The one-electron bond of charges 0.8 and 0.8, over all distances

In atomic units and in the continuum, h = −∇²/2 − 0.8/r₁ − 0.8/r₂ has the ground-state energy ε when its centres are fixed R apart. Bound E, the least value of ε + 0.64/R.

Final and intermediate bounds are rounded outwards (lower ones down, upper ones up), with their coefficients and those of P rounded in the safe direction. The gap comes from the printed bounds.

1. Local energies at a few distances. Put ξ = (r₁ + r₂)/R, η = (r₂ − r₁)/R, x = η² and ψ = (ξ + c)^σ·e^(−pξ)P(x), with σ = 1.6R/(2p) − 1. Then hψ/ψ + 2p²/R² = (GP/P − f)/(2r₁r₂), where y = 1/(ξ + c),
f = σ[2pc + σ + 1 − 2(p(c² − 1) + cσ)y + (σ − 1)(c² − 1)y²] and GP = (1 − x)(p²P − 2P′ − 4xP″) + 4xP′.
By Barta's inequality, P > 0 and GP ≥ P·max f prove that h is at least −2p²/R². P comes from the power series, and a polynomial is nonnegative on [0, 1] if its coefficients' running sums are.
R = 1, p = 0.708: σ = 1.6/1.416 − 1 ≈ 0.12994, and c = 0.93 gives f ≤ 0.3180 − 0.0065y + 0.0153y² ≤ 0.3188 for 0 < y ≤ 1/1.93. P = 1 + 0.09x has GP − 0.3188P = 0.002464 + 0.05515776x − 0.04511376x² ≥ 0. So R²ε ≥ −1.002528.
R = 1.4, p = 0.942: σ = 2.24/1.884 − 1 ≈ 0.18896, and c = 0.92 gives f ≤ 0.5522 − 0.0110y + 0.0236y² ≤ 0.5529 for 0 < y ≤ 1/1.92. P = 1 + 0.167x has GP − 0.5529P = 0.000464 + 0.170491488x − 0.148189788x² ≥ 0. So R²ε ≥ −1.774728.
R = 2, p = 1.25: σ = 3.2/2.5 − 1 = 0.28, and c = 0.9 gives f ≤ 0.989 − 0.008y + 0.039y² ≤ 0.996 for 0 < y ≤ 1/1.9. P = 1 + 0.283x + 0.024x² has GP − 0.996P = 0.0005 + 0.0078195x + 0.0514085x² − 0.0375x³ ≥ 0. So R²ε ≥ −3.125.
R = 2.8, p = 1.63: σ = 4.48/3.26 − 1 ≈ 0.37423, and c = 0.9 gives f ≤ 1.613 − 0.020y + 0.045y² ≤ 1.615 for 0 < y ≤ 1/1.9. P = 1 + 0.52x + 0.08x² has GP − 1.615P = 0.0019 + 0.044888x + 0.301764x² − 0.212552x³ ≥ 0. So R²ε ≥ −5.3138.
R = 4.1, p = 2.19: σ = 6.56/4.38 − 1 ≈ 0.49772, and c = 0.9 gives f ≤ 2.708 − 0.031y + 0.048y² ≤ 2.708 for 0 < y ≤ 1/1.9. P = 1 + 1.04x + 0.3x² has GP − 2.708P = 0.0081 + 0.015524x + 1.638486x² − 1.43883x³ ≥ 0. So R²ε ≥ −9.5922.
R = 6.1, p = 2.97: σ = 9.76/5.94 − 1 ≈ 0.64310, and c = 0.9 gives f ≤ 4.495 − 0.018y + 0.044y² ≤ 4.498 for 0 < y ≤ 1/1.9. P = 1 + 2.16x + 1.12x² + 0.27x³ has GP − 4.498P = 0.0029 + 0.036564x + 0.088504x² + 2.627775x³ − 2.381643x⁴ ≥ 0. So R²ε ≥ −17.6418.

2. Between them. R²ε is concave, since in units of R the operator R²h is linear in R. So it lies above its chords, and for U = ε + 0.64/R:
R ≤ 0.80: the united atom gives R²ε ≥ −1.28R², and U ≥ −0.48.
0.80 to 1: R²ε ≥ −0.0859 − 0.9167R, so U ≥ −0.0859/R² − 0.2767/R ≥ −0.4801, with the minimum at R = 0.80.
1 to 1.4: R²ε ≥ 0.9279 − 1.9305R, so U ≥ 0.9279/R² − 1.2905/R ≥ −0.4484, with the minimum at R = 1.4.
1.4 to 2: R²ε ≥ 1.3759 − 2.2505R, so U ≥ 1.3759/R² − 1.6105/R ≥ −0.4713, with the minimum at R ≈ 1.71.
2 to 2.8: R²ε ≥ 2.347 − 2.736R, so U ≥ 2.347/R² − 2.096/R ≥ −0.4680, with the minimum at R ≈ 2.24.
2.8 to 4.1: R²ε ≥ 3.9012 − 3.2911R, so U ≥ 3.9012/R² − 2.6511/R ≥ −0.4504, with the minimum at R ≈ 2.94.
4.1 to 6.1: R²ε ≥ 6.9094 − 4.0248R, so U ≥ 6.9094/R² − 3.3848/R ≥ −0.4146, with the minimum at R = 4.1.
R ≥ 6.1: ε rises with R (Lieb and Simon), so U ≥ −17.6418/6.1² ≥ −0.4742.
The least of these gives E ≥ −0.4801.

3. A trial state at R = 2. Take e^(−1.15ξ)Y with Y = 1 + 0.3η². The volume element is (ξ² − η²)dξ dη. So for charges Z₁ and Z₂ and a decay rate w in ξ, ⟨h⟩ = 2⟨w²(ξ² − 1) + (1 − η²)Y′²/Y² − R(Z₁ + Z₂)ξ − R(Z₁ − Z₂)η⟩/(R²⟨ξ² − η²⟩), with separate averages over ξ and η. The weight e^(−2.3ξ) on ξ > 1 gives ⟨ξ⟩ = 33/23 and ⟨ξ²⟩ = 1189/529. Also
Y² = 1 + 0.6η² + 0.09η⁴ and (1 − η²)Y′² = 0.36η² − 0.36η⁴.
The weight Y² has mean 1.218 on |η| < 1, and gives ⟨η²⟩ = 4895/12789 and ⟨(1 − η²)Y′²/Y²⟩ = 8/203. So
⟨h⟩ ≈ 2(1.15²·1.2476 + 0.039409 − 3.2·1.4348)/(2²(2.2476 − 0.38275)), and ⟨h⟩ ≤ −0.7780. Hence E ≤ −0.7780 + 0.64/2 = −0.458.

Result: −0.4801 ≤ E ≤ −0.458. The gap is 16.0% of the trial state's bond energy, 0.138. Numerical separation gives −0.4583 (uncertified), 0.0218 above the lower bound and 0.0003 below the upper. Against the separated limit −0.32, the bond is worth between 0.138 and 0.1601. The weakest stretch starts at R = 0.80.